The monomer–dimer gas on the hexagonal diamond lattice with two types of bond

The infinite hexagonal diamond lattice has sites A, B, C and D in each cell (r₁,r₂,r₃). With a bare letter meaning cell 0, the bonds of type 1 are the translates of A–B, A–B(−1,0,0), A–B(0,−1,0), C–D, C–D(1,0,0) and C–D(0,1,0); those of type 2 are the translates of A–D(0,0,−1) and B–C. Dimers cover bonds, no two sharing a site, with activity 2z on type 1 and z on type 2, where z = 1/2. Bound the pressure p = lim (ln Z)/N per site.

Bounds are rounded outwards (lower ones down, upper ones up). Gaps and percentages come from the printed numbers.

By Heilmann–Lieb the matching polynomial's roots are real, with squares x ≤ 4×6 = 24, as a path continues along bonds of total weight at most 6. So p is the mean of g(x) = ½ ln(1 + (1/2)x), whose derivatives alternate in sign. By Godsil, ⟨xᵏ⟩ counts closed walks of length 2k on the tree of self-avoiding paths, each outward step weighted by its activity over z.

From any site, the paths of 1, 2, … steps weigh 7, 36, 186, 960, 4956, and the closed walks of 2, 4, … steps 7, 7² + 3×2×5 + 6 = 85, 7³ + 2×7×36 + 3×2×5² + 6² + 186 = 1219, then 19009 and 312007.
With eight rings of 6 bonds per cell, of total weight 224, the mean first departs from that on the tree of all non-reversing paths at k = 6: 5302885 − 12×224/4 = 5302213.

For k = 0, 1, …, the moments mₖ = ⟨xᵏ⟩ begin 1, 7, 85, 1219, 19009, 312007, 5302213, 92397907. The means of (24 − x)xᵏ begin 17, 83, 821, 10247, 144209, 2185955.

A Gauss, Radau or Lobatto rule replaces the spectrum by a few weighted nodes with the same moments up to order K, fixing none, one or both ends of x's range as nodes. The others are the roots of a polynomial that is orthogonal under the weight which vanishes at those ends. The rule integrates a Hermite interpolant of g, whose remainder has one sign, so rules with a node at 0 give lower bounds and the others upper bounds.
K = 1: Lobatto gives (17/24) g(0) + (7/24) g(24), so p ≥ 0.374.
   Gauss gives g(7), so p ≤ 0.753.
K = 2: Radau gives (36/85) g(0) + (49/85) g(85/7), so p ≥ 0.563.
   Radau gives (289/325) g(83/17) + (36/325) g(24) ≈ 0.5495 + 0.1421, so p ≤ 0.692.
K = 3: Lobatto gives (589/1642) g(0) + 0.5947 g(821/83) + (109/2342) g(24) ≈ 0 + 0.5301 + 0.0597, so p ≥ 0.589.
   Gauss, from the roots of 3x² − 52x + 109, gives 0.6338 g((26 − √349)/3) + 0.3662 g((26 + √349)/3) ≈ 0.253 + 0.391, so p ≤ 0.644.
K = 4: Radau, from the roots of 109x² − 2454x + 10817, gives 0.2685 g(0) + 0.4835 g(6.015) + 0.24799 g(16.499) ≈ 0 + 0.3356 + 0.2758, so p ≥ 0.611.
   Radau, from the roots of 589x² − 8838x + 14705, gives 0.5648 g(1.906) + 0.4147 g(13.10) + 0.02047 g(24) ≈ 0.1890 + 0.4192 + 0.0263, so p ≤ 0.635.
K = 5: Lobatto, from the roots of 2941x² − 59276x + 223243, gives 0.2407 g(0) + 0.45202 g(5.0130) + 0.29805 g(15.142) + 0.009209 g(24) ≈ 0 + 0.2836 + 0.3202 + 0.0118, so p ≥ 0.615.
   Gauss, from the roots of 121x³ − 3351x² + 22873x − 22775, gives 0.4474 g(1.196) + 0.3767 g(8.983) + 0.1759 g(17.52) ≈ 0.1049 + 0.3208 + 0.2004, so p ≤ 0.627.
K = 6: Radau, from the roots of 22775x³ − 745683x² + 6893123x − 15693979, gives 0.195135 g(0) + 0.374007 g(3.3932) + 0.299931 g(11.174) + 0.130927 g(18.174) ≈ 0 + 0.1855 + 0.2827 + 0.1513, so p ≥ 0.6195.
   Radau, from the roots of 268705x³ − 6820437x² + 41473909x − 35069165, gives 0.4110 g(1.005) + 0.36656 g(7.862) + 0.21837 g(16.52) + 0.0041034 g(24) ≈ 0.0837 + 0.2924 + 0.2430 + 0.0053, so p ≤ 0.6244.

Gaps are relative to the last row's midpoint, p ≈ 0.622, and some odd K are skipped.
K | p ≥ | p ≤ | gap/p
6 | 0.6195 | 0.6244 | 0.79%
7 | 0.6203 | 0.6227 | 0.39%
8 | 0.6211 | 0.6223 | 0.19%
10 | 0.62151 | 0.62179 | 0.045%
12 | 0.621603 | 0.621669 | 0.011%
13 | 0.621612 | 0.621646 | 0.0055%
These rules and 13 exact moments took 0.6 s. The Mayer series begins 7/4 − 85/16 + 1219/48 − 19009/128 ≈ −126.7, with growing terms. At K = 8, knowing only x ≤ 48 gives p ≤ 0.6225, and having no ceiling p ≤ 0.6227, which multiply the gap by 1.2 and 1.3.

The covered share of the sites is ρ = ⟨zx/(1 + zx)⟩. Its derivatives in x alternate too, and the rules without the top node are Padé approximants. These are the first few.
ρ ≤ 7z/(1 + 7z) ≤ 0.7778
ρ ≥ 49z/(7 + 85z) ≥ 0.4949
ρ ≤ (21z + 109z²)/(3 + 52z + 109z²) ≤ 0.6712
ρ ≥ (763z + 7913z²)/(109 + 2454z + 10817z²) ≥ 0.5840
ρ ≤ (847z + 13172z² + 22775z³)/(121 + 3351z + 22873z² + 22775z³) ≤ 0.6335
K = 13 gives 0.61684 ≤ ρ ≤ 0.61712. The Bethe approximation, which ignores rings, gives p ≈ 0.621549, and that lies 0.010% of p below the lower bound.